A ground-state bootstrap for a spin-½ chain with XZ, ZX, X and Z terms

Each site n ∈ ℤ has a spin ½, with Pauli matrices Xₙ, Yₙ, Zₙ, and

H = Σₙ [−XₙZₙ₊₁ − ZₙXₙ₊₁ − Xₙ − 0.5 Zₙ].

Without a trial state, bound ⟨ZₙZₙ₊₁⟩ and the energy per site, e, in every translation-invariant ground state.

Bounds are rounded outwards (lower ones down, upper ones up). Widths and percentages come from the printed bounds.

A ground state is stationary and no local operator A can lower its energy, so ⟨[H, A]⟩ = 0 and ⟨A†[H, A]⟩ ≥ 0. Here

[H, Xₙ] = 2i(−0.5Yₙ − Xₙ₋₁Yₙ − YₙXₙ₊₁),
[H, Yₙ] = 2i(0.5Xₙ − Zₙ + Xₙ₋₁Xₙ − Zₙ₋₁Zₙ + XₙXₙ₊₁ − ZₙZₙ₊₁),
[H, Zₙ] = 2i(Yₙ + Zₙ₋₁Yₙ + YₙZₙ₊₁).

A semidefinite program over locally translation-invariant density matrices on three spins gives only ⟨ZₙZₙ₊₁⟩ ≥ −1. Each line adds one equation, or the real part of one inequality, rescaled and with its strings translated to the origin. It was picked for its gain and brevity, from up to 12 violated ones tried at that step. Its value at the previous optimum and the program's new bound follow.
- A = Z₁ − Z₂ + iZ₁Y₂: ⟨7X₁ − Z₁ + 6X₁Z₂ + 10Z₁X₂ + 4Z₁Z₂ − 4Z₁Z₃⟩ ≥ 4 (was −8.00), and now ⟨ZₙZₙ₊₁⟩ ≥ −0.675.
- A = Y₁: ⟨X₁ − 2Z₁ + 4X₁X₂ − 4Z₁Z₂⟩ = 0 (was 3.60), and now ⟨ZₙZₙ₊₁⟩ ≥ −0.536.
- A = 2X₁ + iY₁ − 2Z₁: ⟨2X₁ + 3Z₁ − 16X₁X₂ − 20X₁Z₂ − 20Z₁X₂ − 16Z₁Z₂⟩ ≤ −12 (was −0.11), and now ⟨ZₙZₙ₊₁⟩ ≥ −0.377.
- A = X₁Y₂: ⟨2X₁ + X₁X₂ − 2X₁Z₂ − Y₁Y₂ + 2X₁X₂X₃ − 2X₁Y₂Y₃ − 2X₁Z₂Z₃⟩ = 0 (was −2.02), and now ⟨ZₙZₙ₊₁⟩ ≥ −0.323.

Starting afresh from ⟨ZₙZₙ₊₁⟩ ≤ 1:
- A = Z₁ + 2Z₂ − 2iZ₁Y₂: ⟨14X₁ − 8Z₁ + 9X₁Z₂ + 17Z₁X₂ − 4Z₁Z₂ − 8Z₁Z₃⟩ ≥ 8 (was −12.00), and now ⟨ZₙZₙ₊₁⟩ ≤ 0.675.
- A = Z₁Y₂X₃: ⟨2Y₁Y₂X₃ + Z₁X₂X₃ − Z₁Y₂Y₃ − 2Z₁Z₂X₃⟩ = 0 (was 2.90), and now ⟨ZₙZₙ₊₁⟩ ≤ 0.631.
- A = Y₁ + iZ₁X₂ + iZ₁Z₂: ⟨3X₁ − 4Z₁ + 8X₁Z₂ − 4Y₁Y₂ + 12Z₁X₂ − 4Z₁Z₂ − 4Z₁X₃ − 4Z₁Z₃⟩ ≥ 4 (was 2.22), and now ⟨ZₙZₙ₊₁⟩ ≤ 0.596.
- A = Y₁: ⟨X₁ − 2Z₁ + 4X₁X₂ − 4Z₁Z₂⟩ = 0 (was −1.58), and now ⟨ZₙZₙ₊₁⟩ ≤ 0.571.

Starting afresh from e ≤ 1.668:
- A = 2Y₁Y₂ + 2iZ₁Y₂ − Z₁Z₂: ⟨13X₁ − 5Z₁ − 6X₁X₂ + 5X₁Z₂ + 11Z₁X₂ + 2X₁Z₃ + 2Z₁X₃ − 4X₁X₂Z₃ − 4X₁Z₂X₃ − 2Z₁X₂X₃⟩ ≥ 6 (was −28.65), and now e ≤ 0.595.
- A = 2X₂ + iY₂ + 2iX₁Y₂: ⟨14X₁ − 21Z₁ − 8X₁X₂ − 40X₁Z₂ − 20Z₁X₂ + 16X₁X₃ − 8X₁X₂Z₃ − 8X₁Z₂X₃⟩ ≤ −20 (was 45.54), and now e ≤ −0.085.
- A = 2Z₂ + iY₁X₂ − iZ₁Y₂: ⟨16X₁ − Z₁ + 4X₁Z₂ + 4Y₁Y₂ + 20Z₁X₂ + 4X₁X₃ − 4Z₁Z₃⟩ ≥ 8 (was 2.22), and now e ≤ −0.285.

The state may be averaged over complex conjugation and over the Pauli strings that commute with H, which settles many equations. With the remaining ones that fit the window (for single strings A within it), and the inequalities of all A on k adjacent spins, the bounds are as follows. Widths are those of e, relative to the estimate |e| ≈ 2.19251 from the trial state below.

spins | k | equations | ⟨ZₙZₙ₊₁⟩ | e | width / |e| | time
3 | 2 | 7 | 0.148 to 0.332 | −2.213 to −1.933 | 13% | 0.07 s
4 | 3 | 22 | 0.262 to 0.293 | −2.201 to −2.188 | 0.59% | 0.6 s
5 | 3 | 94 | 0.2769 to 0.288 | −2.19358 to −2.1906 | 0.14% | 2 s
6 | 3 | 376 | 0.2787 to 0.2828 | −2.1931 to −2.1919 | 0.055% | 38 s

A matrix-product state of bond dimension 8 has ⟨ZₙZₙ₊₁⟩ = 0.2812 and proves e ≤ −2.19251. On five spins:

conditions | ⟨ZₙZₙ₊₁⟩
equations only | −0.421 to 0.519
equations, k = 1 | −0.091 to 0.394
equations, k = 2 | 0.219 to 0.289
equations, k = 3 | 0.2769 to 0.288
e ≤ −2.19251 only | 0.237 to 0.312
equations, k = 3, e ≤ −2.19251 | 0.2769 to 0.2816

The interval from commutators, of width 0.0111, is 6.8 times narrower than the one from the trial energy, of width 0.075. On five spins positivity alone gives e ≥ −2.19425, and commutators raise that to −2.19358, closing about 39% of its gap to −2.19251. Without a trial state, the best bounds are 0.2787 ≤ ⟨ZₙZₙ₊₁⟩ ≤ 0.2828 and −2.1931 ≤ e ≤ −2.1919. They come from the first table's row for six spins. The programs' certificates are not printed.